Exact dimer ground states of a spin-(½, ½, 5/2, 5/2, ½) chain with two dimers and a lone spin per cell

Each cell n ∈ ℤ has spins aₙ, bₙ, cₙ, dₙ and fₙ of lengths ½, ½, 5/2, 5/2 and ½ (ħ = 1), in that order. With Tₙ = aₙ + bₙ and Uₙ = cₙ + dₙ,

H = D + λV, D = Σₙ [0.5 Tₙ² + 0.5 Uₙ²], V = Σₙ [fₙ·Tₙ₊₁ − fₙ·Uₙ₊₁ + bₙ·Uₙ + fₙ·Uₙ].

Singlets on these dimers have energy 0. Bracket the range −λ₋ ≤ λ ≤ λ₊ in which no state is lower.

Bounds are rounded outwards (lower ones down, upper ones up). Percentages come from the printed bounds.

If C is a spin, or a sum of spins, outside a dimer of total spin T, and has length at most ℓ, then −r T²/2 ≤ C·T ≤ ℓ T²/2, with r = 1 for ℓ = ½ and ℓ + 1 otherwise, the triplet being the worst case. H ≥ 0 as long as each dimer's term in D pays for its terms in λV.

For λ > 0, the terms of V, grouped by dimer, obey fₙ₋₁·Tₙ ≥ −Tₙ²/2 and (bₙ + fₙ)·Uₙ − fₙ₋₁·Uₙ ≥ −(2 + 1/2) Uₙ²/2, so λ₊ ≥ 2/5. H is also the sum of the translates of

0.5 T₂² + 0.5 U₂² + λ[f₁·T₂ − f₁·U₂ + b₂·U₂ + f₂·U₂],

which on f₁…f₂ first turns negative at |λ| = 0.6099 for total spin 0, 0.5904 for 1, 0.8868 for 2 and 1.1927 for 3 (and no sooner for any other), so λ₊ ≥ 0.59.

Any state with ⟨λV⟩ < 0 wins once |λ| > ⟨D⟩/|⟨V⟩|. Trial states that gained little or nothing are left out. As a product state that repeats every two cells, couple a₁ with b₁ to a singlet, so that ⟨a₁·b₁⟩ = −3/4; likewise a₂ with b₂; couple c₁ with d₁ to a singlet, so that ⟨c₁·d₁⟩ = −35/4; couple c₂ + f₂ (spin 3) with d₂ to total spin ½, pointing up, so that ⟨c₂·d₂⟩ = −25/3, ⟨d₂·f₂⟩ = −5/3, ⟨cᶻ₂⟩ = 10/9, ⟨fᶻ₂⟩ = 2/9 and ⟨dᶻ₂⟩ = −5/6; point f₁ up. Per cell this has ⟨D⟩ = 5/24 and ⟨V⟩ = −5/18, so λ₊ ≤ 3/4. The best state of a finite run, with singlets and unpolarized lone spins elsewhere, gives λ₊ ≤ 0.7388 on a₁…f₁ (total spin ½) and 0.5904 on f₁…f₂ (1). Sharing each term among its copies in a cluster, equally or optimally, gives these lower bounds on λ₊:

best cluster tried of each length | equal shares | optimized | short of 0.5904 by | time
f₁…f₂ | 0.5903 | 0.5903 | 0.017% | 0.03 s

So 0.5903 ≤ λ₊ ≤ 0.5904. The lower bound comes from the row f₁…f₂, and the upper from the finite run f₁…f₂, by separate certificates that are not printed.

For λ < 0, the terms of −V, grouped by dimer, obey −fₙ₋₁·Tₙ ≥ −(1/2) Tₙ²/2 and fₙ₋₁·Uₙ − (bₙ + fₙ)·Uₙ ≥ −(1 + 1) Uₙ²/2, so λ₋ ≥ 1/2. H is also the sum of the translates of

0.5 T₂² + 0.5 U₂² + λ[f₁·T₂ − f₁·U₂ + b₂·U₂ + f₂·U₂],

which on f₁…f₂ first turns negative at |λ| = 1.3471 for total spin 0, 0.6285 for 1, 0.9684 for 2 and 1.2607 for 3 (and no sooner for any other), so λ₋ ≥ 0.628.

As a product state that repeats every two cells, couple a₁ with b₁ to a singlet, so that ⟨a₁·b₁⟩ = −3/4; likewise a₂ with b₂; couple c₁ with d₁ to a singlet, so that ⟨c₁·d₁⟩ = −35/4; couple f₁ + c₂ (spin 3) with d₂ to total spin ½, pointing up, so that ⟨f₁·d₂⟩ = −5/3, ⟨c₂·d₂⟩ = −25/3, ⟨fᶻ₁⟩ = 2/9, ⟨cᶻ₂⟩ = 10/9 and ⟨dᶻ₂⟩ = −5/6; point f₂ up. Per cell this has ⟨D⟩ = 5/24 and ⟨V⟩ = 5/18, so λ₋ ≤ 3/4. Finite runs give λ₋ ≤ 0.6286 on f₁…f₂ (total spin 1). Clusters give these lower bounds on λ₋:

best cluster tried of each length | equal shares | optimized | short of 0.6286 by | time
f₁…f₂ | 0.6285 | 0.6285 | 0.016% | 0.05 s

So 0.6285 ≤ λ₋ ≤ 0.6286. The lower bound comes from the row f₁…f₂, and the upper from the finite run f₁…f₂, by separate certificates that are not printed.